9 repelling beads joined by 10 springs

Classical beads a to i move in three dimensions. Each of the springs ab, ag, ah, bc, bd, de, ef, ei, fg, fh has the energy r²/2, and each of the 36 pairs of beads adds −ln r, r being their distance. Springs can cross. Enclose the lowest energy E₀.

Bounds are rounded outwards (lower ones down, upper ones up), the best c down, and energies in other dimensions up. Gaps come from the printed bounds.

For any w > 0, −ln r ≥ m(w) − wr²/2 with m = (1 + ln w)/2, and equality at w = 1/r². Giving each pair a weight w leaves Σ m(w) plus a quadratic form in the positions, with the matrix Ω = L − L(w), where L is the springs' graph Laplacian and L(w) that of the weights. So Ω ⪰ 0 proves E₀ ≥ Σ m(w).

Equal weights. The degrees are 3, 3, 1, 2, 3, 3, 2, 2, 1, and det(λ − L) = λ(λ − 2)(λ³ − 7λ² + 13λ − 5)(λ⁴ − 11λ³ + 39λ² − 49λ + 18). Its lowest nonzero root, 0.5188, must cover the eigenvalue 9w of L(w), so w = 0.05764 (rounded down) and E₀ ≥ −33.37.

Paths. There are 10, 13, 10, 3 pairs at graph distances D = 1, 2, 3, 4. Try w = c/D². By Cauchy–Schwarz a pair's r² is at most D times the sum of r² along a shortest path, so it loads each spring there by c/D, shared equally among such paths. The loads, divided by c, are
ab ef: 1 + 4/2 + 4/3 + 1/4 = 4.5833
bd de: 1 + 3/2 + (11/3)/3 + (5/3)/4 = 4.1389
bc ei: 1 + 2/2 + 3/3 + 2/4 = 3.5
ag ah fg fh: 1 + 2/2 + (13/6)/3 + (2/3)/4 = 2.8889
Loads up to 1 keep Ω ⪰ 0, so c ≈ 0.2182. The unrounded c gives m ≈ −0.2612, −0.9544, −1.3598, −1.6475 and E₀ ≥ −33.56. Testing Ω directly allows c = 0.3183, for −26.77.

Free weights. E is convex in the Gram matrix of the beads, so its minimum in 8 dimensions is easy to find, and its unrounded distances give the best w, here rounded down.
pairs | D | r | w | m
ab ef | 1 | 2.287 | 0.191 | −0.3277
ag ah fg fh | 1 | 1.593 | 0.394 | 0.0343
bc ei | 1 | 1.854 | 0.29 | −0.1189
bd de | 1 | 2.064 | 0.234 | −0.2262
ac fi | 2 | 3.864 | 0.0669 | −0.8523
ad df | 2 | 3.090 | 0.104 | −0.6317
af | 2 | 2.303 | 0.188 | −0.3357
be | 2 | 3.870 | 0.0667 | −0.8538
bg bh eg eh | 2 | 3.616 | 0.0764 | −0.7859
cd di | 2 | 3.581 | 0.0779 | −0.7762
gh | 2 | 1.478 | 0.458 | 0.1096
ae bf | 3 | 3.760 | 0.0707 | −0.8247
bi ce | 3 | 5.580 | 0.0321 | −1.2194
cg ch gi hi | 3 | 5.288 | 0.0357 | −1.1663
dg dh | 3 | 3.756 | 0.0708 | −0.8239
ai cf | 4 | 5.604 | 0.0318 | −1.2241
ci | 4 | 7.156 | 0.0195 | −1.4687
Ω has the diagonal 1.56, 1.963, 0.41, 1.027, 1.963, 1.56, 0.459, 0.459, 0.41, and exact elimination finds only the positive pivots 1.56, 1.54, 0.112, 0.185, 0.174, 0.283, 0.0008, 0.0007. So E₀ ≥ −24.271. Weights of 14 digits (<0.01 s) give −24.240082, and with the best of 150 descents in 3D,
−24.240082 ≤ E₀ ≤ −24.240081.

Relative to the spring energy, which the virial theorem fixes at 18, the gap is 51% with equal weights, 52% with paths, 14% with the best c and under 0.0001% with free weights. The relaxed optimum spans 3 dimensions (numerically), with Σx² = 35.7, 22.1, 1.09 along its principal axes. The best energies found in 1D (−15.7773) and in 2D (−23.8833) obey the same bound.